Seven quantum particles joined as a network of 12 bonds: bounds from springs

Seven distinguishable particles of mass 1 move in the three-dimensional continuum at zero total momentum. They are bonded along 16, 17, 24, 25, 27, 34, 35, 36, 45, 47, 56, 67, and H = Σpᵢ²/2mᵢ + Σ_bonds v(r), with ħ = 1. Bound the ground-state energy E for v = −1/√r and v = r^(3/2).

Bounds are rounded outwards (lower ones down, upper ones up), and the constants in their formulas in the safe direction. Percentages come from the printed numbers.

If the kinetic energy is at least Σap², with each p conjugate to its bond, then E is at least the sum of the lowest levels e(a) of ap² + v. The naive split divides each particle's 1/2m equally among its bonds. Any springs kr²/2 on the bonds give a split that wastes nothing: if their ground state has ⟨r²⟩ = (3/2)D on a bond, then a = kD²/2 and p = Σₗ⟨rₗ·r⟩pₗ/⟨r²⟩ (optimized Hall–Post). In the tables D, a and e are rounded down in turn, and sums count each bond of a row. For k = 1 the normal modes' z = ω² solve (z − 5)(z² − 6z + 7)(z³ − 13z² + 53z − 67) = 0, and are 1.59, 2.52, 4.31, 4.41, 5, 6.17, so Σω = ΣD ≈ 11.74.
bonds | naive a | D | a
16, 17 | 1/4 + 1/8 = 3/8 | 1.072828 | 0.575479
24, 35 | 1/6 + 1/8 = 7/24 | 0.960560 | 0.461337
25, 34 | 1/6 + 1/8 = 7/24 | 0.982645 | 0.482795
27, 36 | 1/6 + 1/8 = 7/24 | 0.991832 | 0.491865
45 | 1/8 + 1/8 = 1/4 | 0.908945 | 0.413090
47, 56 | 1/8 + 1/8 = 1/4 | 0.944001 | 0.445568
67 | 1/8 + 1/8 = 1/4 | 0.931030 | 0.433408

For v = −1/√r, scaling gives e(a) ≥ −0.438042/a^(1/3). The best springs obey k ∝ 1/D^(5/4), solved by iteration (0.06 s) and rounded.
bond | naive e | e at k = 1 | tuned k | D | a | e
16 (×2) | −0.6075 | −0.52664 | 0.69 | 1.25798 | 0.54596 | −0.53596
24 (×2) | −0.6606 | −0.56691 | 0.91 | 1.00967 | 0.46384 | −0.56589
25 (×2) | −0.6606 | −0.55838 | 0.88 | 1.03752 | 0.47363 | −0.56196
27 (×2) | −0.6606 | −0.55493 | 0.85 | 1.06343 | 0.48062 | −0.55922
45 | −0.6954 | −0.58817 | 1 | 0.93648 | 0.43849 | −0.57659
47 (×2) | −0.6954 | −0.57352 | 0.93 | 0.99345 | 0.45892 | −0.56790
67 | −0.6954 | −0.57883 | 0.92 | 1.00327 | 0.46301 | −0.56623
Summing over bonds gives E ≥ −7.9602 (naive), −6.72776 (k = 1) and −6.72468 (tuned k). Parabolas α + 0.0508 kr²/2 that touch v lie above it, so envelope theory gives Σα + (3/2)Σω ≤ −9.2252 + 16.3723 × √0.0508, and E ≤ −5.5350. A Gaussian with variances sD has ⟨H⟩ ≤ 4.0931/s − 10.194/s^(1/4), so E ≤ −6.5285 at s = 1.88. Write it as exp(−ρ²/4s). Any function of this hyperradius ρ sees at most −0.90958∇² − 20.625/√ρ in 18 dimensions, the operator that reproduces those terms, so E ≤ −6.5640.
Thus −6.72468 ≤ E ≤ −6.5640. Relative to the best upper bound, the three splits fall short by 21%, 2.5% and 2.4%, and the envelope misses by 16%. Tuning the springs closes 2% of the gap left at k = 1.

For v = r^(3/2), scaling gives e(a) ≥ 2.70809 a^(3/7). The best springs obey k ∝ 1/D^(1/4), solved by iteration (0.06 s) and rounded.
bond | naive e | e at k = 1 | tuned k | D | a | e
16 (×2) | 1.778 | 2.137069 | 0.96 | 1.091948 | 0.572328 | 2.132046
24 (×2) | 1.597 | 1.943886 | 0.99 | 0.966622 | 0.462507 | 1.945997
25 (×2) | 1.597 | 1.982133 | 0.98 | 0.990254 | 0.480495 | 1.978080
27 (×2) | 1.597 | 1.998007 | 0.98 | 1.000609 | 0.490597 | 1.995798
45 | 1.494 | 1.854004 | 1 | 0.912747 | 0.416553 | 1.860649
47 (×2) | 1.494 | 1.915127 | 0.99 | 0.950242 | 0.446965 | 1.917698
67 | 1.494 | 1.892550 | 0.99 | 0.939606 | 0.437015 | 1.899284
Summing over bonds gives E ≥ 19.114 (naive), 23.698998 (k = 1) and 23.699171 (tuned k). Parabolas α + 1.45 kr²/2 that touch v lie above it, so envelope theory gives Σα + (3/2)Σω ≤ 3.505 + 17.456 × √1.45, and E ≤ 24.525. A Gaussian with variances sD has ⟨H⟩ ≤ 4.36387/s + 25.5550 s^(3/4), so E ≤ 23.719 at s = 0.429. Functions of its hyperradius see at most −0.969749∇² + 2.95463 ρ^(3/2) in 18 dimensions, so E ≤ 23.715.
Thus 23.699171 ≤ E ≤ 23.715. Relative to the best upper bound, the three splits fall short by 19%, 0.067% and 0.067%, and the envelope misses by 3.4%. Tuning the springs closes 1% of the gap left at k = 1.